Weighted clusters for the spin-1/2 Heisenberg model in a field on the J₁–J₂ diamond lattice, J = (1, 0.4), h = 3

Spins 1/2 sit on the infinite J₁–J₂ diamond lattice. Its 3D cell has two sites (A1, A2), and A2(1,0,0) is A2 shifted by (1,0,0) cells. Each cell's 16 bonds form two symmetry classes:
class 1, J₁ = 1: A1–A2, A1–A2(1,0,0), A1–A2(0,1,0), A1–A2(0,0,−1) (first neighbours, making a connected net)
class 2, J₂ = 0.4: A1–A1(1,0,0), A1–A1(0,1,0), A1–A1(0,0,1), A1–A1(1,−1,0), A1–A1(1,0,1), A1–A1(0,1,1), A2–A2(1,0,0), A2–A2(0,1,0), A2–A2(0,0,1), A2–A2(1,−1,0), A2–A2(1,0,1), A2–A2(0,1,1) (second neighbours, making separate nets)
H = Σ J Sᵢ·Sⱼ − h Σ Sᶻᵢ counts each bond once, with h = 3 and ħ = 1. Bound the ground-state energy per site, e.

Bounds are rounded outwards (lower ones down, upper ones up), and a tiny safety margin can shift even round values. Unless stated otherwise, gaps and percentages come from the printed numbers.

Let c₁, c₂ be the means of ⟨S·S⟩ over each class and m that of ⟨Sᶻ⟩ over the sites. Then e = 2c₁ + 2.4 c₂ − 3m. Let each bond take the field (15/44)|J| from each end. One bond splits by its total Sᶻ, with levels −0.75, 0.25, −1/11, 13/22 in class 1; −0.3, 0.1, −2/55, 13/55 in class 2. Term by term, e ≥ −2 × 0.75 − 6 × 0.3 = −3.3000.

Any state bounds e from above. These repeat a unit along the given cell vectors, perhaps with commuting or disjoint gates on top, so that interval arithmetic can evaluate them on the infinite lattice.
optimized unit | repeated by | e ≤
18 unentangled spins | (2,−1,0) (1,2,1) (1,0,2) | −0.6862
six spins with 48 commuting gates exp(−iθSᶻSᶻ), one a bond, in local axes | (1,0,0) (1,−1,1) (0,1,2) | −0.7468
one 16-site cluster | (2,−1,0) (1,0,2) (0,2,0) | −0.7817
one 16-site cluster joined by four 4-site gates | (2,−1,0) (1,0,2) (0,2,0) | −0.7881

For Anderson's cluster bound, spread one cell's total couplings, 4 for c₁, 4.8 for c₂ and −6 for m, over the matching terms in a cluster, to make an operator W. Averaged over its symmetry copies, ⟨W⟩ = 2e in the ground state, so e ≥ λ/2 for its lowest eigenvalue λ. The weights can be tuned, and other terms added with weights that cancel over equivalent places, since neither changes that average. These are six of 50 clusters tried with tuned weights, each the best trade-off of bound and simplicity in its size range, except V, picked as a weaker contrast:
I, A1 with four of its 16 neighbours: A1, A2, A2(1,0,0), A2(0,1,0), A2(0,0,−1)
II, a class-2 tetrahedron with three of its 37 neighbours: A1, A1(1,0,0), A1(1,−1,0), A1(1,0,1), A2(1,0,0), A2(0,1,0), A2(0,0,−1)
III, a class-1 bond with six of its 24 neighbours: A1, A2, A1(−1,0,0), A1(0,−1,0), A1(0,0,1), A2(1,0,0), A2(0,1,0), A2(0,0,−1)
IV, a triangle with eight of its 30 neighbours: A1, A2, A1(0,0,1), A1(−1,0,0), A1(0,−1,0), A2(0,0,1), A2(0,0,−1), A2(1,0,0), A2(0,1,0), A2(1,0,1), A2(0,1,1)
V, a class-2 triangle with nine of its 31 neighbours: A1, A1(1,0,0), A1(0,0,−1), A2(1,0,0), A2(0,0,−1), A2(1,0,−1), A2(0,1,0), A2(1,1,0), A2(0,1,−1), A1(1,−1,0), A1(0,−1,−1), A1(1,−1,−1)
VI, a triangle with ten of its 30 neighbours and one further site: A1, A2, A1(0,0,1), A1(1,0,1), A1(0,1,1), A2(1,1,1), A1(−1,0,0), A1(0,−1,0), A2(0,0,1), A2(0,0,−1), A2(1,0,0), A2(0,1,0), A2(1,0,1), A2(0,1,1)

The table has certified lower bounds on e, with the number of free weights in brackets. The gap is from a row's best bound to the best trial state's energy, relative to that energy's magnitude, 0.7881.
cluster | sites | bonds by class | equal weights | tuned weights | added pair terms | added three-site terms | gap | seconds
I | 5 | 4+6 | −1.0501 | −0.9651 (1) | none free | none free | 22% | 0.1
II | 7 | 6+9 | −1.3485 | −0.9516 (12) | −0.9500 (30) | −0.9361 (88) | 19% | 0.7
III | 8 | 7+12 | −1.3612 | −0.9320 (3) | −0.9311 (7) | −0.9278 (14) | 18% | 0.8
IV | 11 | 10+20 | −1.2889 | −0.9092 (14) | −0.9050 (40) | −0.8957 (152) | 14% | 17
V | 12 | 12+24 | −1.0901 | −0.9678 (4) | −0.9634 (12) | −0.9490 (47) | 20% | 8
VI | 14 | 16+29 | −1.1447 | −0.8971 (21) | −0.8933 (73) | not run | 13% | 28
On VI, tuned weights close 69% of the gap from −1.1447 and added pair terms 1.1%. The 11 sites of IV beat the 12 of V by 0.0533.

Number the sites of IV from 1 to 11. Each row's terms share its weight evenly.
for | terms | equal weight | mean in a ground state of that W | tuned weight
c₁ | 1–2, 2–3 | 0.8 | 0.141 | 1.577
c₁ | 1–7, 3–6 | 0.8 | −0.280 | 0.536
c₁ | 1–8, 1–9, 3–10, 3–11 | 1.6 | −0.441 | 1.105
c₁ | 2–4, 2–5 | 0.8 | −0.390 | 0.782
c₂ | 1–3 | 0.24 | −0.050 | 0.434
c₂ | 1–4, 1–5, 3–4, 3–5 | 0.96 | −0.171 | 1.292
c₂ | 2–6, 2–7 | 0.48 | −0.279 | 0.563
c₂ | 2–8, 2–9, 2–10, 2–11 | 0.96 | −0.227 | 1.227
c₂ | 4–5 | 0.24 | 0.250 | 0.241
c₂ | 6–10, 6–11, 7–8, 7–9 | 0.96 | 0.235 | 0.649
c₂ | 8–9, 10–11 | 0.48 | 0.248 | 0.335
c₂ | 8–10, 9–11 | 0.48 | 0.078 | 0.059
m | 1, 3 | −12/11 | −0.212 | −1.944
m | 2 | −6/11 | −0.346 | −1.55
m | 4, 5 | −12/11 | 0.441 | −0.765
m | 6, 7 | −12/11 | 0.452 | −0.551
m | 8, 9, 10, 11 | −24/11 | 0.371 | −1.19
Equal weights let m be −0.346 on site 2 but 0.452 on the equivalent site 6. Tuning gives these two terms the weights −1.6 and −0.28, and both means become 0.196 in a mixture of the tuned W's lowest states. For total Sᶻ = 1/2, 3/2, 5/2, 7/2, 9/2, W's lowest levels are −1.8185, −1.8185, −1.8190, −1.8181, −1.7631, and no other sector goes below the least of them. With these rounded weights, interval Cholesky factorization proves W ≥ −1.8190, so e ≥ −0.9095. The table's −0.9092 comes from a separate certificate, with the weights tuned to seven decimals.

That optimum still tells apart operators that the lattice makes equivalent. Added terms equalize the sets (a), (b) and (c) in turn, each the best of up to four tried, using twelve of the 26 further free weights.
set | added terms | mean just before its turn | weight
(a) | SˣSˣ + SʸSʸ on 1–3 | −0.105 | −0.278
(a) | SˣSˣ + SʸSʸ on 1–4, 1–5, 3–4, 3–5 | −0.058 | −0.52
(a) | SˣSˣ + SʸSʸ on 2–6, 2–7 | −0.059 | 0.24
(a) | SˣSˣ + SʸSʸ on 2–8, 2–9, 2–10, 2–11 | −0.074 | 0.162
(a) | SˣSˣ + SʸSʸ on 4–5 | −0.046 | −0.039
(a) | SˣSˣ + SʸSʸ on 6–10, 6–11, 7–8, 7–9 | −0.060 | 0.364
(a) | SˣSˣ + SʸSʸ on 8–9, 10–11 | −0.061 | 0.225
(a) | SˣSˣ + SʸSʸ on 8–10, 9–11 | −0.084 | −0.154
(b) | SˣSˣ + SʸSʸ on 1–2, 2–3 | −0.092 | −0.57
(b) | SˣSˣ + SʸSʸ on 1–7, 3–6 | −0.090 | 0.266
(b) | SˣSˣ + SʸSʸ on 1–8, 1–9, 3–10, 3–11 | −0.081 | 0.613
(b) | SˣSˣ + SʸSʸ on 2–4, 2–5 | −0.084 | −0.309
(c) | Sᶻ₁Sᶻ₁₀, Sᶻ₁Sᶻ₁₁, Sᶻ₃Sᶻ₈, Sᶻ₃Sᶻ₉ | 0.057 | 0.062
(c) | Sᶻ₄Sᶻ₆, Sᶻ₄Sᶻ₇, Sᶻ₅Sᶻ₆, Sᶻ₅Sᶻ₇ | 0.037 | −0.048
(c) | Sᶻ₄Sᶻ₉, Sᶻ₄Sᶻ₁₁, Sᶻ₅Sᶻ₈, Sᶻ₅Sᶻ₁₀ | 0.043 | −0.014
The 17 earlier weights are now 1.873, 0.416, 0.807, 0.904, 0.563, 1.477, 0.434, 1.167, 0.241, 0.495, 0.223, 0.2, −1.974, −1.551, −0.787, −0.493, −1.195. With this rounding, W ≥ −1.8107, so e ≥ −0.9054, a gain of 0.0041. With unrounded weights, the three steps bring 56%, 35% and 9% of the gain. The table's −0.9050 comes from a separate certificate, with all 40 free weights tuned to seven decimals.

The best lower bound is the table's entry for VI with added pair terms, whose certificate isn't printed. So −0.8933 ≤ e ≤ −0.7881, which is 0.1019 to 0.2071 below the unentangled state's −0.6862.
uncertified mean | optimum of cluster VI | best trial state | difference × coefficient in e
c₁ | −0.0997 | −0.0834 | 0.0326
c₂ | −0.0343 | 0.0536 | 0.2110
m | 0.2038 | 0.2500 | −0.1386
The last column adds up to 0.1050, which differs from cluster VI's gap of 0.1052 owing to rounding.

Retuning cluster IV, without added terms, at other values of h gives these bounds, beside its uncertified means:
h | e ≥ | c₁ | c₂ | m
0 | −0.5909 | −0.17 | −0.11 | 0.00
1 | −0.6404 | −0.16 | −0.10 | 0.08
2 | −0.7497 | −0.13 | −0.09 | 0.14
4 | −1.1593 | −0.001 | 0.02 | 0.30
5 | −1.4831 | 0.04 | 0.05 | 0.34
7 | −2.4001 | 0.25 | 0.25 | 0.50
Used as a trial state at another h, the original ground state has energy e + (−m)(h − 3), which can't be below that row's bound. Since e ≤ −0.7881, h = 5 gives m ≤ (−1.4831 + 0.7881)/(−2) ≤ 0.348 and h = 1 gives m ≥ (−0.6404 + 0.7881)/2 ≥ 0.073.